One electron on the bare nuclei of C₄H₅P (SMILES C#CC(=C)P)

The 10 nuclei of C₄H₅P are fixed by this idealized Z-matrix, in bohr and degrees:
C1
C2 C1 2.25
C3 C2 2.7 C1 180
C4 C3 2.55 C2 122
P5 C3 3.45 C2 118 C4 180
H6 C1 2 C2 180
H7 C4 2.05 C3 122 C2 180
H8 C4 2.05 C3 121 C2 0
H9 P5 2.65 C3 98 C2 125
H10 P5 2.65 C3 99 C2 25
One nonrelativistic electron in ℝ³ has H = −½Δ − Σ Zᵢ/rᵢ in atomic units. We enclose the deepest levels of this ion, C₄H₅P⁴³⁺.

Bounds are rounded outwards (lower ones down, upper ones up). Percentages come from the printed numbers.

Near a nucleus Z, the other 9 attract by Φ + U₁ + U₂ + …, where the multipole Uₗ has the angular mean square (Mₗrˡ)²/(2l+1), so M₁ is the field. Its 1s level should be near e = −Z²/2 − Φ. Distances are shown rounded, but all sums use them unrounded.
P5: Φ = 6/7.24 + 6/5.29 + 6/3.45 + 6/5.22 + 1/9.09 + 1/5.50 + 1/7.14 + 2×1/2.65 ≈ 6.040, so e ≈ −118.540. The fields, 0.50 from C3, 0.22 from C4, 0.21 from C2, 0.14 from H9 and 5 more, combine to M₁ = 1.01; M₂ = 0.171 and M₃ = 0.066.

Cutting space into disjoint balls and their exterior, with Neumann conditions, lowers every level. For a nucleus alone in a ball of radius d, the slopes of hydrogen's regular s and p solutions at Zd give floors, in units of Z²: P (d = 1) has its first two levels above −0.501×225 and −0.126×225; C (d = 0.7) has no level under −0.522×36; H (d = 0.6) has no level under −2.557. In P5's ball the others attract by at most Σ Z/(distance − 1) ≈ 6/6.24 + 6/4.29 + 6/2.45 + 6/4.22 + 1/8.09 + 1/4.50 + 1/6.14 + 2×1/1.65, which rounds up to 8.0. The exterior's potential is harmonic, so it is lowest on some ball's surface. For each ball, here are that attraction, the floors under its first two levels, and the floor under the potential on its surface.
ball | others | first | second | surface
C1 | 10.0 | −28.8 | – | −18.6
C2 | 12.8 | −31.6 | – | −21.4
C3 | 14.4 | −33.2 | – | −23.0
C4 | 11.1 | −29.9 | – | −19.7
P5 | 8.0 | −120.8 | −36.4 | −23.0
H10 (the worst H) | 12.8 | −15.4 | – | −14.5
So at most one level lies under ρ = −36.4, set by P5's second level, and the ground energy is at least −120.8, against −968 for the united atom. The balls tried give no ρ a full hartree above the 1s levels of C, so those aren't enclosed.

With that count, Temple's lower bound lies about σ²/(−36.4 − e) under the energy of a trial function with variance σ². A plain 1s has σ² ≈ M₁²/Z² + 9M₂²/2Z⁴ + 45M₃²/Z⁶. The factor 1 + Σ Uₗ(1/(lZ²) + r/((l+1)Z)), over l ≤ L, cancels those multipoles and gains about 9M₁²/4Z⁴ + 15M₂²/2Z⁶ + 525M₃²/8Z⁸.
P5: σ² ≈ 1.01²/225 + 0.171²/11250 + 0.066²/253125 ≈ 0.0045, and with every remainder bounded it is at most 0.0046, costing 0.0046/82.1 = 5.6×10⁻⁵. Polarizing gains 4.5×10⁻⁵ + 1.9×10⁻⁸ + 1.1×10⁻¹⁰, and leaves σ² ≤ 2.9×10⁻⁶, 3.4×10⁻⁸, 1.6×10⁻⁸ for L = 1, 2, 3.

Temple's and Ritz's bounds take 90 ms of interval arithmetic. The table has the level's enclosure without polarization, its widths before rounding as L grows, and the best enclosure.
level | near | L=0 | widths at L=1, 2, 3 | best | width/Φ
1 | P5 | [−118.539713, −118.539657] | 3×10⁻⁸, 4×10⁻¹⁰, 2×10⁻¹⁰ | [−118.539702966, −118.539702965] | 2×10⁻⁸%

To more digits P5's e is in [−118.5396572, −118.5396571], so level 1 lies between 4.57×10⁻⁵ and 4.59×10⁻⁵ below it. The balls' −120.8 was 1.9% too low.